Relaxation rate of a birth–death process with saturable gain

A count n = 0, 1, 2, … rises by one at rate b(n) = 6n + (n + 1)/(n + 3) (division + saturable gain) and falls by one at rate d(n) = 2n + n(n − 1) + 0.2n(n − 1)(n − 2) (decay + pairwise competition + three-body loss). Bound the generator's gap Δ, with no cut-off on n.

Bounds are rounded outwards (lower ones down, upper ones up), and the constant B in Hardy's inequality is rounded up. Percentages come from the printed bounds.

For any observable f, the differences f(n+1) − f(n) decay under a tridiagonal matrix whose row n is −d(n), a(n) = b(n) + d(n+1), −b(n+1). Constants drop out, so its lowest level is Δ. A positive trial vector with successive ratios v(n) gives Chen's Barta-type bound Δ ≥ inf κ(n), κ = a(n) − d(n)/v(n−1) − b(n+1)v(n).
With v = 1, κ = (3n⁴ + 28n³ + 65n² − 56n − 250)/[5(n + 3)(n + 4)], and runs −25/6, −2.1, 17/15, 5.55, 11.2, 647/36, …. Its least value is at n = 0, and gives no bound.

From π(n+1)/π(n) = b(n)/d(n+1), the equilibrium π runs 0.562, 0.094, 0.101, 0.097, 0.073, 0.043, 0.020, 0.0075, 0.0023, …, with median 0 and peaks at 0 and 2. Hardy's inequality gives Δ ≥ 1/(4B), where B is the largest product of a tail's probability and the resistance Σ1/(πb) between it and the median. From the unrounded π, the largest is 0.345 × 6.98 for n ≥ 2. So Δ ≥ 1/(4 × 2.41) ≥ 0.103.

To force κ ≥ x, take p(n) = b(n+1)v(n) from the pivots p(n) = a(n) − x − b(n)d(n)/p(n−1):
n | b | d | a | p at x = 0.59, rounded down | at 0.6, up
0 | 1/3 | 0 | 7/3 | 1.743 | 1.734
1 | 6.5 | 2 | 12.5 | 4.451 | 4.403
2 | 12.6 | 6 | 25.8 | 8.225 | 8.03
3 | 56/3 | 13.2 | 652/15 | 12.91 | 12.19
4 | 173/7 | 24.8 | 467/7 | 18.64 | 15.84
5 | 30.75 | 42 | 96.75 | 26.87 | 14.62
6 | 331/9 | 66 | 1213/9 | 43.85 | −31.85
7 | 42.8 | 98 | 182 | – | –
As p(6) ≥ b(7), continue with v = 1. Then κ(7 + j) − 0.59 ≥ (60j⁴ + 2240j³ + 30641j² + 180481j + 380510)/[100(j + 10)(j + 11)] ≥ 0, so Δ ≥ 0.59. The pivot −31.85 shows that a finite block has a level at or below 0.6, so Δ ≤ 0.6.

The same two tests, with x optimized:
pivots kept | tail v | Δ ≥ | Δ ≤ | width over the best upper bound | seconds
2 | 1 | none | 1.19 | – | 0.1
3 | 1 | none | 0.830 | – | 0.1
5 | 1 | 0.517 | 0.630 | 19% | 0.1
6 | 1 | 0.578 | 0.606 | 4.7% | 0.1
8 | 1 | 0.59328 | 0.59469 | 0.24% | 0.1
9 | 1 | 0.593749 | 0.59402 | 0.046% | 0.1
11 | 1 | 0.593840 | 0.593848 | 0.0013% | 0.1

So 0.593840 ≤ Δ ≤ 0.593848, a width of 0.0013% of the upper bound. Hardy reaches 17% of that bound. The test function n has ⟨b⟩/Var n ≈ 8.21/3.24, about 4.27 times that bound (uncertified).